7 particles with the Yukawa repulsion exp(−2r)/r in a periodic 2D cell

7 identical classical particles lie in a periodic cell of area 7, which is a square. They and their images interact by v(r) = exp(−2r)/r. Enclose e₀, the least value of the energy per particle e.

Bounds, including those on the frustration, are rounded outwards (lower ones down, upper ones up). Gaps come from the printed bounds.

The edges are 2.646, 2.646, and the wave exp(2πik·x) with indices (n₁ n₂) has k² = q/7, where q = n₁² + n₂². Take Ewald's split v = s + w with s = ∫ exp(−τr²) exp(−1/τ) dτ/√(πτ) over τ > π, and let a hat denote the Fourier transform. Then e = b + ½ Σ s(r) + ½ Σ m ŵ(k). The first sum is over a particle's partners and images, averaged over particles, and the second over k ≠ 0, with m = |Σ exp(2πik·x)|²/49. The constant is b = [ŵ(0) − w(0)]/2 = 0.36505. Both sums are nonnegative, so e₀ ≥ 0.3650.

A Bravais lattice fits if its reciprocal basis has integer indices with determinant ±7. The best found are:
basis | q | first three r (partners) | ½ Σ s | ½ Σ m ŵ | e, at most
(1 2) (3 −1) | 5, 10 | 0.845 (2), 1.195 (2), 1.363 (2) | 0.03388 | 0.02806 | 0.4270
(1 1) (4 −3) | 2, 25 | 0.535 (2), 1.069 (2), 1.604 (2) | 0.2828 | 0.1958 | 0.844
(1 0) (0 7) | 1, 49 | 0.378 (2), 0.756 (2), 1.134 (2) | 0.84 | 0.49 | 1.70
The best of 303 numerical descents is lower by 0.0196. Its fractional coordinates are about (0 0), (0 0.41), (0.2 0.7), (0.41 0), (0.41 0.41), (0.7 0.2), (0.7 0.7). A particle's nearest partners average 2.29 at 0.95, 1.14 at 1.07, 1.14 at 1.11 and 1.14 at 1.32, and its verified energy gives e₀ ≤ 0.4074.

Following Delsarte and Yudin, move a function g(x) = Σ g_k cos(2πk·x)/7 from the first sum to the second. Both stay nonnegative if g lies below s summed over images and g_k ≥ −ŵ(k), and the bound rises by [g₀ − g(0)]/2. Linear programs find g, and Taylor bounds on boxes prove the inequality. Gaps are relative to the 0.0424 between b and the upper bound. Unused waves have g_k = 0, so their ½ Σ m ŵ is dropped, which is listed for the best trial on the same scale. The relaxed (dual) optimum can give an unused wave an impossible m ≤ −0.002, and the first with k² < 5.5 is named.
q up to | waves | lower bound | gap | dropped | violated | seconds
2 | 8 | 0.3788 | 67% | 40% | m(2 0) = −0.28 | 0.06
4 | 12 | 0.3819 | 60% | 40% | m(3 2) = −0.077 | 0.07
5 | 20 | 0.3876 | 47% | 21% | m(3 2) = −0.076 | 0.07
13 | 44 | 0.3984 | 21% | 0.15% | m(4 1) = −0.20 | 0.08
20 | 68 | 0.3998 | 18% | under 0.1% | m(5 3) = −0.046 | 0.2
34 | 108 | 0.3998 | 18% | under 0.1% | – | 0.1
So 0.3998 ≤ e₀ ≤ 0.4074.

Some waves of the best certificate, with m averaged over those related by symmetry (uncertified; 0 means zero within the solvers' tolerance):
indices | number | q | k | ŵ | ŵ + g_k | m, relaxed | m, trial
(1 0) | 4 | 1 | 0.378 | 0.436 | 0.416 | 0 | 0.00061
(1 1) | 4 | 2 | 0.535 | 0.191 | 0.161 | 0 | 0.0088
(2 0) | 4 | 4 | 0.756 | 0.0485 | 0.0187 | 0 | 0.0020
(2 1) | 8 | 5 | 0.845 | 0.0261 | 0 | 0.084 | 0.079
(2 2) | 4 | 8 | 1.069 | 0.00464 | 0 | 0.48 | 0.67
(3 0) | 4 | 9 | 1.134 | 0.00268 | 0 | 0.29 | 0.35
(3 1) | 8 | 10 | 1.195 | 0.00156 | 0 | 0.35 | 0.075
(3 2) | 8 | 13 | 1.363 | 0.000323 | 0.0019 | 0 | 0.051
(4 0) | 4 | 16 | 1.512 | 6.97×10⁻⁵ | 0 | 0.0032 | 0.41
Over all waves, and from unrounded values, the trial's ½ Σ (ŵ + g_k) m is 53% of the gap, with 38% from (1 1), and its pairs' s − g is the rest.

The infinite triangular crystal has e = 0.39354. This cell provably frustrates it, by between 0.0062 and 0.014 per particle.